Proving Temple's hypothesis for ¹Σ⁺, ³Σ⁺ and ³Π in CHeH⁷⁺ (line, R = 1.5 bohr)

Two electrons move in the continuum around fixed nuclei: C, H and He lie on a line in that order, with spacing R, where R = 1.5. In atomic units Ĥ = h₁ + h₂ + 1/r₁₂, with h = −∇²/2 − 6/r_C − 1/r_H − 2/r_He. Energies omit the nuclear repulsion, 2/1.5 + 6/1.5 + 12/3 ≈ 9.333. The point group is C∞v, of whose rotations about the z axis only multiples of 45° are used to sort the states. In each of the sectors ¹Σ⁺ (totally symmetric), ³Σ⁺ and ³Π (transforming like x), the levels are E₀ ≤ E₁ ≤ …, with each multiplet counted once. How much repulsion must a bound on E₁ keep for Temple's inequality to bound E₀?

Bounds are rounded outwards (lower ones and ρ down, upper ones up). Gaps and widths come from the printed numbers, and the gaps are rounded up.

For a normalized ψ of K symmetrized correlated Gaussians, λ = ⟨Ĥ⟩ is an upper bound and r = (Ĥ − λ)ψ is the residual. If λ < ρ ≤ E₁, then (Ĥ − E₀)(Ĥ − ρ) ≥ 0, which gives Temple's E₀ ≥ λ − ‖r‖²/(ρ − λ). Even with half its kinetic energy, h is certified to stay above −42. So with T the electrons' kinetic energy and any s > 0, Ĥ + c ≥ (T + s)/2 for c = 84 + s/2. Dividing the product by Ĥ + c discounts the residual's short wavelengths, and gives the weighted bound E₀ ≥ λ − μ(ρ + c)/(ρ − λ) for a certified μ ≥ 2⟨r|(T + s)⁻¹|r⟩. Both norms are rounded up far enough to cover the rounding of λ.

The states of h below −2.4 are counted by the eigenvalues above 1 of its Birman–Schwinger kernel. Expanding that in 1518 Sturmians, with a bound on the rest, shows that eigenvalue number 19 is at most 0.965, so there are only 18: 8×σ + 4×π + δ. Gaussian orbitals |i⟩ approximate those, and 7×σ + 3×π + δ more, marked °, allow for correlation. Bounds on their residuals prove h ≥ Σ eᵢ|i⟩⟨i| − 2.4(1 − P), where P projects on all 33. These are the main ones used below, with their radius about the centre of charge, their mean inverse distance from each kind of centre (which shows where they sit) and their e:

orbital | √⟨r²⟩ | ⟨1/r_C⟩ | ⟨1/r_H⟩ | ⟨1/r_He⟩ | e
1σ | 0.880 | 6.00 | 0.67 | 0.33 | −19.339
2σ | 0.856 | 1.36 | 1.14 | 0.44 | −6.337
1π | 1.19 | 1.51 | 0.64 | 0.33 | −5.792
3σ | 1.55 | 1.53 | 0.50 | 0.29 | −5.566
4σ | 1.9 | 0.52 | 0.94 | 1.60 | −4.870
5σ | 1.7 | 0.74 | 1.21 | 1.15 | −3.925
2π | 1.6 | 0.68 | 0.78 | 0.49 | −3.549
3π | 2.3 | 0.70 | 0.43 | 0.27 | −2.939
7σ | 2.7 | 0.71 | 0.35 | 0.23 | −2.787
4π | 2.3 | 0.49 | 0.56 | 0.64 | −2.638
9σ° | 1.5 | 1.10 | 1.20 | 0.61 | −1.832
5π° | 1.9 | 1.16 | 0.52 | 0.31 | −1.462
12σ° | 2.1 | 1.25 | 0.60 | 0.58 | −0.915
6π° | 1.3 | 1.75 | 0.67 | 0.35 | −0.345
7π° | 0.99 | 4.26 | 0.66 | 0.33 | 8.705
15σ° | 0.99 | 9.70 | 0.65 | 0.33 | 13.685

Without repulsion a configuration has its bare energy, the sum of its e. A state with an electron outside P is only known to lie above −19.339 − 2.4 = −21.739, a ceiling on every bound from these orbitals. Bazley's projection restores part of the repulsion: by Cauchy–Schwarz, 1/r₁₂ is at least the operator that is (Q r₁₂ Q)⁻¹ on a set Q of configurations and 0 elsewhere, so that replacement lowers every level. A bound is set either by an eigenvalue of the matrix inside Q or by something left outside. Q starts from the lowest two configurations. Each later step adds the lowest one outside if that holds the bound down, and otherwise the one that gains most at that step. The first few give a certificate: with their bare energies D on a diagonal and a rounded matrix M ≥ Q r₁₂ Q, completing squares in D + M⁻¹ − x leaves as many negative ones as there are eigenvalues below x. That is done with the exact M⁻¹ and shown rounded, without terms under 0.0005, and rounding M and x can leave it a little below the table's row for the same configurations. The conclusions use each table's last row, and not these short certificates. Each table also shows how far below λ the two bounds on E₀ fall with that ρ, rounded up.

¹Σ⁺ has 15·16/2 (σ⊗σ) + 7·8/2 (π⊗π) + 2·3/2 (δ⊗δ) = 151 configurations. With K = 64 (6.0 s), λ = −35.0750087, ‖r‖² = 8.39, s = 20, c = 94 and μ = 7.15×10⁻⁶.

added to Q | its bare energy | ρ set by | ρ | ρ − λ | Temple gap | weighted gap
nothing |  | 1σ 2σ | −25.676 | 9.3990087 | 0.893 | 0.0000520
(1σ)² | −19.339 − 19.339 = −38.678 | 1σ 2σ | −25.676 | 9.3990087 | 0.893 | 0.0000520
1σ 2σ | −19.339 − 6.337 = −25.676 | 1σ 3σ | −24.905 | 10.1700087 | 0.825 | 0.0000486
1σ 3σ | −19.339 − 5.566 = −24.905 | Q's matrix | −24.684 | 10.3910087 | 0.808 | 0.0000477
1σ 4σ | −19.339 − 4.870 = −24.209 | Q's matrix | −24.665 | 10.4100087 | 0.806 | 0.0000477
1σ 5σ | −19.339 − 3.925 = −23.264 | Q's matrix | −24.643 | 10.4320087 | 0.805 | 0.0000476
1σ 9σ° | −19.339 − 1.832 = −21.171 | Q's matrix | −24.626 | 10.4490087 | 0.803 | 0.0000475
all 151 |  | Q's matrix | −24.519 | 10.5560087 | 0.795 | 0.0000471

Dropping the repulsion already gives ρ > λ. For the first three, with x = −24.686:

rows of M | rows of M⁻¹, to four decimals | diagonal of D + M⁻¹ − x
0.365  −0.065  −0.082 | 2.8210  0.1616  0.2337 | −11.1710
−0.065  1.022  0.078 | 0.1616  0.9940  −0.0687 | 0.0040
−0.082  0.078  0.936 | 0.2337  −0.0687  1.0946 | 0.8756

The quadratic form is about −11.171(v₁ − 0.014v₂ − 0.021v₃)² + 0.880(v₃ − 0.074v₂)² + 0.0015v₂². Outside Q nothing is below 1σ 4σ at −24.209, so E₁ ≥ −24.686, against the table's −24.684.

³Σ⁺ has 15·14/2 (σ⊗σ) + 7·6/2 (π⊗π) + 2·1/2 (δ⊗δ) = 127 configurations. With K = 256 (45 s), λ = −24.60064, ‖r‖² = 5.94, s = 20, c = 94 and μ = 1.49×10⁻⁵.

added to Q | its bare energy | ρ set by | ρ | ρ − λ | Temple gap | weighted gap
nothing |  | 1σ 3σ | −24.905 | −0.30436 | no bound | no bound
1σ 2σ | −19.339 − 6.337 = −25.676 | Q's matrix | −24.723 | −0.12236 | no bound | no bound
1σ 3σ | −19.339 − 5.566 = −24.905 | 1σ 4σ | −24.209 | 0.39164 | 15.2 | 0.00266
1σ 4σ | −19.339 − 4.870 = −24.209 | Q's matrix | −23.863 | 0.73764 | 8.06 | 0.00142
1σ 7σ | −19.339 − 2.787 = −22.126 | Q's matrix | −23.836 | 0.76464 | 7.77 | 0.00137
1σ 12σ° | −19.339 − 0.915 = −20.254 | Q's matrix | −23.812 | 0.78864 | 7.54 | 0.00133
1σ 15σ° | −19.339 + 13.685 = −5.654 | Q's matrix | −23.806 | 0.79464 | 7.48 | 0.00132
all 127 |  | Q's matrix | −23.765 | 0.83564 | 7.11 | 0.00126

In this order it takes two configurations to lift ρ above λ. For the first three, with x = −23.865:

rows of M | rows of M⁻¹, to four decimals | diagonal of D + M⁻¹ − x
1.050  −0.065  −0.283 | 0.9865  0.0677  0.1111 | −0.8245
−0.065  0.965  −0.011 | 0.0677  1.0410  0.0121 | 0.0010
−0.283  −0.011  2.520 | 0.1111  0.0121  0.4094 | 0.0654

The quadratic form is about −0.824(v₁ − 0.082v₂ − 0.135v₃)² + 0.0803(v₃ + 0.265v₂)² + 0.0009v₂². Outside Q nothing is below 1σ 5σ at −23.264, so E₁ ≥ −23.865, against the table's −23.863.

³Π has 15·7 (σ⊗π) + 7·2 (π⊗δ) = 119 configurations. With K = 128 (22 s), λ = −23.83908, ‖r‖² = 9.24, s = 20, c = 94 and μ = 4.91×10⁻⁵. This ψ also reaches ³Φ, which Bazley's bound puts above −21.739.

added to Q | its bare energy | ρ set by | ρ | ρ − λ | Temple gap | weighted gap
nothing |  | 1σ 2π | −22.888 | 0.95108 | 9.72 | 0.00368
1σ 1π | −19.339 − 5.792 = −25.131 | 1σ 2π | −22.888 | 0.95108 | 9.72 | 0.00368
1σ 2π | −19.339 − 3.549 = −22.888 | Q's matrix | −22.329 | 1.51008 | 6.12 | 0.00234
1σ 4π | −19.339 − 2.638 = −21.977 | Q's matrix | −22.314 | 1.52508 | 6.06 | 0.00231
1σ 5π° | −19.339 − 1.462 = −20.801 | Q's matrix | −22.300 | 1.53908 | 6.01 | 0.00229
1σ 6π° | −19.339 − 0.345 = −19.684 | Q's matrix | −22.290 | 1.54908 | 5.97 | 0.00228
1σ 7π° | −19.339 + 8.705 = −10.634 | Q's matrix | −22.287 | 1.55208 | 5.96 | 0.00227
all 119 |  | Q's matrix | −22.279 | 1.56008 | 5.93 | 0.00226

Dropping the repulsion already gives ρ > λ. For the first three, with x = −22.315:

rows of M | rows of M⁻¹, to four decimals | diagonal of D + M⁻¹ − x
0.892  −0.172  −0.078 | 1.1496  0.1223  0.0565 | −1.6664
−0.172  1.845  −0.493 | 0.1223  0.5833  0.1120 | 0.0103
−0.078  −0.493  2.653 | 0.0565  0.1120  0.3994 | 0.7374

The quadratic form is about −1.666(v₁ − 0.073v₂ − 0.034v₃)² + 0.739(v₃ + 0.157v₂)² + 0.0011v₂². Outside Q nothing is below 1σ 3π at −22.278, so E₁ ≥ −22.315, against the table's −22.314.

Below, E₀ is enclosed by λ and the smallest gap. Separate Ritz calculations bound E₁ from above. The width of E₀'s enclosure is given relative to the ionization energy (the ion's ground energy, from a separate trial function, less this level's upper bound: −19.334 + 35.075 = 15.741 for ¹Σ⁺, −19.334 + 24.600 = 5.266 for ³Σ⁺, −19.334 + 23.839 = 4.505 for ³Π).

sector | leading configurations of E₀ → E₁ (uncertified) | E₀ | width | E₁ | E₁ − E₀
¹Σ⁺ | (1σ)² (99%) → 1σ 2σ (90%) | [−35.0750558, −35.0750087] | 0.00030% | [−24.519, −24.488] | [10.556, 10.588]
³Σ⁺ | 1σ 2σ (94%) → 1σ 4σ (62%) | [−24.60190, −24.60064] | 0.024% | [−23.765, −23.753] | [0.835, 0.849]
³Π | 1σ 1π (97%) → 1σ 2π (94%) | [−23.84134, −23.83908] | 0.050% | [−22.279, −22.253] | [1.560, 1.589]

The second Ritz value of ψ's Gaussians, −23.845 in ¹Σ⁺, −23.749 in ³Σ⁺ and −22.241 in ³Π, is above E₁ and would be a false ρ. The lowest triplet is ³Σ⁺, as the same methods give ³Π ≥ −23.84134, ³Δ ≥ −21.835 and at least −21.739 in every other sector.